Ground state of a quantum graph with two independent loops and four Dirichlet ends

The wires are AC, CF, DE, CO of length 1; AB of length 2; AF, BD, EF, BO, DO, EO of length 3. On each, the Hamiltonian is −d²/dx². At an end marked O, ψ = 0. At the vertices A to F, ψ is continuous and its outgoing slopes add up to zero. Bound the lowest level λ₁.

Bounds are rounded outwards (lower ones down, upper ones up), and the tabulated energies are rounded up. Gaps come from the printed bounds.

The total length is 24, and every point has two routes to O that share no wire, so rearrangement onto an interval gives λ₁ ≥ π²/576 ≥ 0.0171.

The torsion function w solves −w″ = 1. Its vertex values, named after the vertices, obey Σ(own − neighbour's)/ℓ = Σℓ/2, summed over a vertex's wires, of lengths ℓ:

11A − 3B − 6C − 2F = 18
−3A + 7B − 2D = 24
−2A + 6C − 2F = 3
−2B + 10D − 6E = 21
−6D + 10E − 2F = 21
−2A − 6C − 2E + 10F = 21

So (A, B, C, D, E, F) = (3624, 3686, 2597, 3553, 3552, 3678)/326.

wire | ℓ | w, with x from the first end | maximum | ∫w | ∫w²
AB | 2 | 1812/163 + 357x/326 − x²/2 | 11.72 at x = 357/326 | 23.09 | 266.6
AC | 1 | 1812/163 − 432x/163 − x²/2 | 11.12 at A | 9.62 | 93.5
AF | 3 | 1812/163 + 507x/326 − x²/2 | 12.326 at x = 507/326 | 35.85 | 428.7
BD | 3 | 1843/163 + 667x/489 − x²/2 | 12.24 at x = 667/489 | 35.56 | 421.8
CF | 1 | 2597/326 + 622x/163 − x²/2 | 11.28 at F | 9.71 | 95.2
DE | 1 | 3553/326 + 81x/163 − x²/2 | 11.02 at x = 81/163 | 10.98 | 120.6
EF | 3 | 1776/163 + 531x/326 − x²/2 | 12.22 at x = 531/326 | 35.52 | 420.9
BO | 3 | 1843/163 − 2219x/978 − x²/2 | 11.31 at B | 19.21 | 155.3
CO | 1 | 2597/326 − 1217x/163 − x²/2 | 7.966 at C | 4.07 | 21.8
DO | 3 | 3553/326 − 1043x/489 − x²/2 | 10.90 at D | 18.60 | 145.3
EO | 3 | 1776/163 − 695x/326 − x²/2 | 10.90 at E | 18.59 | 145.3

For a positive function, the least value of −w″/w is a lower bound (Barta), so λ₁ ≥ 1/max w ≥ 0.08112. As a trial state, w gives λ₁ ≤ ∫w/∫w² ≈ 220.8/2315, at most 0.09538.

Grounding one more vertex (ψ = 0 there) gives a lowest level of at most λ₂. The new torsion function peaks at 8.243 for A, 8.890 for B, 9.377 for C, 9.258 for D, 8.785 for E and 8.817 for F. With A grounded it has B = 713/125, C = 539/250, D = 1991/250, E = 984/125, F = 621/125 and peaks on BD, so Barta gives λ₂ ≥ 0.121.

With more digits, the energy of w is 220.7945/2314.946 ≈ 0.0953778, and its variance is 24/2314.946 − 0.0953778² ≈ 0.00127049. Temple's bound is 0.0953778 − 0.00127049/(0.121 − 0.0953778), so λ₁ ≥ 0.04579, no better than Barta's 0.08112. Each further step solves −v″ = w and replaces w by v. The table gives its energy and variance, and Temple's bound both with λ₂ ≥ 0.121 and with λ₂ ≥ 0.285, which an exact count of levels proves.

step | upper | variance | lower, with 0.121 | with 0.285 | smaller gap/upper | time so far
1 | 0.09538 | 0.00127049 | 0.04579 | 0.08867 | 7.0% | <1 ms
2 | 0.094636 | 7.44×10⁻⁶ | 0.094353 | 0.094596 | 0.042% | 2 ms
3 | 0.0946145 | 4.4×10⁻⁷ | 0.0945978 | 0.0946121 | 0.0025% | 4 ms
4 | 0.094612502 | 4.53×10⁻⁸ | 0.09461078 | 0.09461226 | 0.00026% | 6 ms